Ising model on the close-packed bilayer, with J₁, J₁′, J₂, J₃′, J₄ and J₅

The infinite close-packed bilayer consists of the integer points (x, y, z) with z = 0 or 1 and x − y ≡ z mod 3, with metric R² = x² + xy + y² + 2z². Each site has a spin σ = ±1, and H = Σ J σᵢσⱼ, counting each pair once, with couplings labelled by symmetry class.

class | R² | example | pairs per site
1 | 3 | (0,0,0) to (1,1,0), Δz = 0 | 3
1′ | 3 | (0,0,0) to (1,0,1), Δz = ±1 | 3/2
2 | 6 | (0,0,0) to (0,2,1) | 3/2
3′ | 9 | (0,0,0) to (2,1,1), Δz = ±1 | 3
4 | 12 | (0,0,0) to (2,2,0) | 3
5 | 15 | (0,0,0) to (1,3,1) | 3

Bound the ground-state energy per site, E₀, for (J₁, J₁′, J₂, J₃′, J₄, J₅) = (−8, −8, −1, 5, 5, −3), (−4, −3, −1, 1, 1, 1), (3, −2, 1, 1, 1, 1), (4, 1, 1, −1, 1, −1) and (5, −5, −2, 1, 1, 1).

With spatial averages C = ⟨σᵢσⱼ⟩, the energy per site is E = 3J₁C₁ + (3/2)J₁′C₁′ + (3/2)J₂C₂ + 3J₃′C₃′ + 3J₄C₄ + 3J₅C₅. An inequality that holds in every state of a small cluster can be averaged over all the cluster's symmetry images. That makes it a linear constraint on these moments in any configuration, periodic or not. Below, a, b, c, … are the values on a cluster's sites, in order, and brackets give the classes of their pairs. Each step adds a constraint that the last optimum violates, and minimizes E again. The steps were picked from a wider search, with the final certificate known.

For (−8, −8, −1, 5, 5, −3), E = −24C₁ − 12C₁′ − (3/2)C₂ + 15C₃′ + 15C₄ − 9C₅. Term by term, E ≥ −153/2 at the moments (C₁, C₁′, C₂, C₃′, C₄, C₅) = (1, 1, 1, −1, −1, 1).
On the straight row a (0,0,0), b (1,1,0), c (2,2,0) [ab, bc in class 1; ac in 4], ⟨(a−b+c)²⟩ = 3 − 4C₁ + 2C₄ ≥ 1, as the sum is odd, so L₁ = 1 − 2C₁ + C₄ ≥ 0. It was −2 at the last optimum; now linear programming gives E ≥ −105/2 at (0, 1, 1, −1, −1, 1).
On the triangle a (0,0,0), b (1,1,0), c (0,−1,1) [ab in 1; ac in 1′; bc in 3′], (b+c−a)² ≥ 1 gives L₂ = 1 − C₁ − C₁′ + C₃′ ≥ 0. It was −1; now E ≥ −81/2 at (0, 0, 1, −1, −1, 1).
On (0,0,0), (2,2,0), (−1,1,1) [ac in 1′; ab in 4; bc in 5], (a+b−c)² ≥ 1 gives L₃ = 1 − C₁′ + C₄ − C₅ ≥ 0. It was −1; now E ≥ −69/2 at (1/3, −1/3, 1, −1, −1/3, 1).
On (3,0,0), (1,1,0), (0,−1,1) [ab in 1; bc in 3′; ac in 5], (b+c−a)² ≥ 1 gives L₄ = 1 − C₁ + C₃′ − C₅ ≥ 0. It was −4/3; now E ≥ −63/2 at (0, 0, 1, −1, −1, 0).
On (0,0,0), (2,2,0), (−2,4,0) [all pairs in class 4], (a+b+c)² ≥ 1 gives L₅ = 1 + 3C₄ ≥ 0. It was −2; now E ≥ −53/2 at (1/3, 1/3, 1, −1/3, −1/3, 1/3).
On (0,0,0), (2,1,1), (0,2,1) [bc in 1; ac in 2; ab in 3′], (a+b−c)² ≥ 1 gives L₆ = 1 − C₁ − C₂ + C₃′ ≥ 0. It was −2/3; now E ≥ −51/2 at (1/3, 1/3, 1/3, −1/3, −1/3, 1/3).
The certificate is E + 51/2 = (9/2)L₁ + (33/4)L₂ + (15/4)L₃ + (21/4)L₄ + (9/4)L₅ + (3/2)L₆, in which no term is negative. From above, a search of periodic cells suggests σ = −1 only where x − y + 2z ≡ 0, 1 mod 4 (8-site cell). Per cell 8 of 24, 4 of 12, 4 of 12, 16 of 24, 16 of 24 and 8 of 24 pairs are antiparallel, which matches the optimum, so E₀ = −51/2.
Relative to the ordering energy (a uniformly random configuration’s energy minus this one’s), 51/2, the gap went 200%, 106%, 59%, 35%, 24%, 3.9%, 0, and dropping one constraint reopens it to 24% (L₁), 43% (L₂), 20% (L₃), 27% (L₄), 18% (L₅) or 3.9% (L₆). For general couplings the multipliers are (−3J₁ − 3J₃′)/2 on L₁, (3J₂ + 6J₃′ + 6J₅ − 3J₁′)/4 on L₂, (−3J₁′ − 3J₂ − 6J₃′ − 6J₅)/4 on L₃, (3J₁′ + 3J₂ + 6J₃′ − 6J₅)/4 on L₄, (2J₁ + J₁′ + J₂ + 4J₃′ + 4J₄ + 2J₅)/4 on L₅ and −3J₂/2 on L₆. Varying J₅ alone, the proof holds for −15/2 ≤ J₅ ≤ −1/2. Below −15/2 the structure is beaten by σ = +1 everywhere, with moments (1, 1, 1, 1, 1, 1).

For (−4, −3, −1, 1, 1, 1), E = −12C₁ − (9/2)C₁′ − (3/2)C₂ + 3C₃′ + 3C₄ + 3C₅. With L₁ to L₆, E ≥ −15 at (1, 1, 1, 1, 1, −1).
On (0,0,0), (1,1,0), (−2,0,1) [ab in 1; ac in 2; bc in 5], (b+c−a)² ≥ 1 gives L₇ = 1 − C₁ − C₂ + C₅ ≥ 0. It was −2; now E ≥ −12 at (1, 1, −1, 1, 1, −1).
On (0,0,0), (1,1,0), (0,2,1) [ab in 1; bc in 1′; ac in 2], (a−b+c)² ≥ 1 gives L₈ = 1 − C₁ − C₁′ + C₂ ≥ 0. It was −2; now E ≥ −10 at (1/3, 1, 1/3, 1/3, −1/3, −1/3).
The certificate is E + 10 = (9/4)L₁ + 3L₂ + (1/4)L₅ + 3L₇ + (3/2)L₈. Take σ = −1 only where x − y − z ≡ 0, 1 mod 4 (8-site cell). Per cell 8 of 24, 2 of 12, 6 of 12, 12 of 24, 16 of 24 and 20 of 24 pairs are antiparallel, and the moments are (1/3, 2/3, 0, 0, −1/3, −2/3), so E₀ = −10.
Relative to the ordering energy, 10, the gap went 50%, 20%, 0, and dropping one constraint reopens it to 30% (L₁), 20% (L₂), 5.0% (L₅), 50% (L₇) or 20% (L₈). The simpler choice of σ = +1 everywhere has moments (1, 1, 1, 1, 1, 1), so the certificate's nonzero term is L₅ = 4, and it lies (1/4)·4 = 1 above the lower bound.

For (3, −2, 1, 1, 1, 1), E = 9C₁ − 3C₁′ + (3/2)C₂ + 3C₃′ + 3C₄ + 3C₅. With L₁ to L₈, E ≥ −41/2 at (−1, 1, −1, −1, −1/3, −1).
On (0,0,0), (1,1,0), (−1,2,0) [all pairs in class 1], (a+b+c)² ≥ 1 gives L₉ = 1 + 3C₁ ≥ 0. It was −2; now E ≥ −25/2 at (−1/3, 1/3, −1, −1, −1/3, −1).
On (−2,1,0), (0,3,0), (1,0,1) [ac, bc in 3′; ab in 4], (a+b+c)² ≥ 1 gives L₁₀ = 1 + 2C₃′ + C₄ ≥ 0. It was −4/3; now E ≥ −23/2 at (−1/3, 1, −1/3, −1/3, −1/3, −1).
On (0,0,0), (1,1,0), (1,0,1) [ab in 1; ac, bc in 1′], (a+b−c)² ≥ 1 gives L₁₁ = 1 + C₁ − 2C₁′ ≥ 0. It was −4/3; now E ≥ −21/2 at (−1/3, 1/3, −1, −1/3, −1/3, −1).
On (2,−1,0), (0,0,0), (1,3,1) [ab in 1; ac, bc in 5], (a+b+c)² ≥ 1 gives L₁₂ = 1 + C₁ + 2C₅ ≥ 0. It was −4/3; now E ≥ −17/2 at (−1/3, 1/3, −1, −1/3, −1/3, −1/3).
On (0,0,0), (2,2,0), (0,2,1) [ac, bc in 2; ab in 4], (a+b+c)² ≥ 1 gives L₁₃ = 1 + 2C₂ + C₄ ≥ 0. It was −4/3; now E ≥ −15/2 at (−1/3, 1/3, −1/3, −1/3, −1/3, −1/3).
On a (1,−2,0), b (2,−1,0), c (0,0,0), d (2,1,1), e (0,2,1) [ab, ac, bc, de in 1; bd, ce in 2; be, cd in 3′; ad, ae in 5], ⟨(a+b+c+d+e)²⟩ = 5 + 8C₁ + 4C₂ + 4C₃′ + 4C₅ ≥ 1, so L₁₄ = 1 + 2C₁ + C₂ + C₃′ + C₅ ≥ 0. It was −2/3; now E ≥ −13/2 at (−1/3, 1/3, 1/3, −1/3, −1/3, −1/3).
On a (0,0,0), b (1,1,0), c (−1,2,0), d (1,0,1), e (0,2,1) [ab, ac, bc, de in 1; ad, bd, be, ce in 1′; ae, cd in 2], ⟨(a+b+c−d−e)²⟩ = 5 + 8C₁ − 8C₁′ − 4C₂ ≥ 1, so L₁₅ = 1 + 2C₁ − 2C₁′ − C₂ ≥ 0. It was −2/3; now E ≥ −11/2 at (−1/3, 1/3, −1/3, −1/3, −1/3, 1/3).
The certificate is E + 11/2 = L₅ + 3L₁₄ + (3/2)L₁₅. Take σ = −1 only where y ≡ 0, 1 mod 4 (8-site cell). Per cell 16 of 24, 4 of 12, 8 of 12, 16 of 24, 16 of 24 and 8 of 24 pairs are antiparallel, which matches the optimum, so E₀ = −11/2.
Relative to the ordering energy, 11/2, the gap went 273%, 127%, 109%, 91%, 55%, 36%, 18%, 0, and dropping one constraint reopens it to 36% (L₅), 36% (L₁₄) or 18% (L₁₅). For general couplings the multipliers are (J₁′ − 2J₂ − 4J₃′ + 8J₄ + 8J₅)/8 on L₅, (2J₁ + J₁′ − 4J₅)/2 on L₉, (3J₃′ − 3J₅)/2 on L₁₀, (6J₂ − 3J₁′ − 12J₅)/8 on L₁₃, 3J₅ on L₁₄ and −3J₁′/4 on L₁₅. Varying J₄ alone, the proof holds for J₄ ≥ 0.

For (4, 1, 1, −1, 1, −1), E = 12C₁ + (3/2)C₁′ + (3/2)C₂ − 3C₃′ + 3C₄ − 3C₅. With L₁ to L₁₅, E ≥ −13 at (−1/3, −1, −1/3, 1, −1/3, 1).
On the sites of L₁₂, (a+b−c)² ≥ 1 gives L₁₆ = 1 + C₁ − 2C₅ ≥ 0. It was −4/3; now E ≥ −11 at (−1/3, −1, −1/3, 1, −1/3, 1/3).
On (0,0,0), (−1,2,0), (2,1,1) [ab in 1; ac, bc in 3′], (a+b−c)² ≥ 1 gives L₁₇ = 1 + C₁ − 2C₃′ ≥ 0. It was −4/3; now E ≥ −9 at (−1/3, −1, −1/3, 1/3, −1/3, 1/3).
On the sites of L₁₁, (a+b+c)² ≥ 1 gives L₁₈ = 1 + C₁ + 2C₁′ ≥ 0. It was −4/3; now E ≥ −8 at (−1/3, −1/3, −1/3, 1/3, −1/3, 1/3).
On a (1,−2,0), b (2,−1,0), c (3,0,0), d (−1,1,1), e (0,2,1) [ab, bc, de in 1; ad, bd, be, ce in 3′; ac in 4; ae, cd in 5], ⟨(a+b+c−d−e)²⟩ = 5 + 6C₁ − 8C₃′ + 2C₄ − 4C₅ ≥ 1, so L₁₉ = 2 + 3C₁ − 4C₃′ + C₄ − 2C₅ ≥ 0. It was −4/3; now E ≥ −7 at (−1/3, −1/3, −1/3, 0, −1/3, 1/3).
On a (2,−1,0), b (0,0,0), c (1,1,0), d (2,1,1), e (0,2,1) [ab, ac, bc, de in 1; cd, ce in 1′; ad, be in 2; ae, bd in 3′], ⟨(a+b+c+d+e)²⟩ = 5 + 8C₁ + 4C₁′ + 4C₂ + 4C₃′ ≥ 1, so L₂₀ = 1 + 2C₁ + C₁′ + C₂ + C₃′ ≥ 0. It was −1/3; now E ≥ −13/2 at (−1/3, −1/3, 0, 0, −1/3, 1/3).
The certificate is E + 13/2 = (5/8)L₅ + (7/4)L₉ + (3/8)L₁₆ + (9/8)L₁₉ + (3/2)L₂₀. Take σ = −1 only where x + y + 4z ≡ 0, 1, 3, 6 mod 8 (16-site cell). Per cell 32 of 48, 12 of 24, 16 of 24, 24 of 48, 32 of 48 and 16 of 48 pairs are antiparallel, and the moments are (−1/3, 0, −1/3, 0, −1/3, 1/3), so E₀ = −13/2.
Relative to the ordering energy, 13/2, the gap went 100%, 69%, 38%, 23%, 7.7%, 0, and dropping one constraint reopens it to 15% (L₅), 16% (L₉), 7.7% (L₁₆), 23% (L₁₉) or 7.7% (L₂₀). The simpler choice of σ = +1 only where 2y − z ≡ 0, 1, 2 mod 7 (14-site cell) has moments (−1/3, 1/21, −1/7, −1/21, −1/3, 5/21), so the certificate's nonzero terms are L₁₆ = 4/21, L₁₉ = 8/21 and L₂₀ = 4/21, and it lies (3/8)·(4/21) + (9/8)·(8/21) + (3/2)·(4/21) = 11/14 above the lower bound.

For (5, −5, −2, 1, 1, 1), E = 15C₁ − (15/2)C₁′ − 3C₂ + 3C₃′ + 3C₄ + 3C₅. With L₁ to L₂₀, E ≥ −9 at (−1/3, 0, 1/3, −1/3, −1/3, −1/3).
On the sites of L₁₉, ⟨(a+b+c+d+e)²⟩ = 5 + 6C₁ + 8C₃′ + 2C₄ + 4C₅ ≥ 1, so L₂₁ = 2 + 3C₁ + 4C₃′ + C₄ + 2C₅ ≥ 0. It was −4/3; now E ≥ −33/4 at (−1/3, 1/6, 0, 0, −1/3, −1/3).
On a (0,0,0), b (1,1,0), c (2,2,0), d (0,3,0), e (1,0,1), f (2,1,1), g (0,2,1), k (1,3,1), add these lines, whose means follow the arrows:
  bc + bd + cd + ef + eg + fg + fk + gk → 8C₁
  −(ae + be + bf + bg + cf + ck + dg + dk) → −8C₁′
  −(bk + cg + df) → −3C₂
  −(ce + de) → −2C₃′
  ak → C₅
Over 2⁸ states the least sum is −4, so L₂₂ = 4 + 8C₁ − 8C₁′ − 3C₂ − 2C₃′ + C₅ ≥ 0. It was −1/3; now E ≥ −8 at (−1/3, 2/9, −1/9, −1/9, −1/3, −1/9).
The certificate is E + 8 = (5/8)L₅ + (11/8)L₉ + (3/4)L₁₅ + (9/8)L₂₁ + (3/4)L₂₂. Take σ = −1 only where x + y ≡ 0, 1, 3, 6 mod 8 (16-site cell). Per cell 32 of 48, 12 of 24, 8 of 24, 24 of 48, 32 of 48 and 32 of 48 pairs are antiparallel, and the moments are (−1/3, 0, 1/3, 0, −1/3, −1/3), so E₀ = −8.
Relative to the ordering energy, 8, the gap went 13%, 3.1%, 0, and dropping one constraint reopens it to 16% (L₅), 11% (L₉), 4.7% (L₁₅), 13% (L₂₁) or 3.1% (L₂₂). The simpler choice of σ = −1 only where y ≡ 0, 1 mod 4 (8-site cell) has moments (−1/3, 1/3, −1/3, −1/3, −1/3, 1/3), so the certificate's nonzero term is L₂₂ = 2/3, and it lies (3/4)·(2/3) = 1/2 above the lower bound.

The searches whose results were kept took 0.2 s, with candidate clusters and inequalities already listed.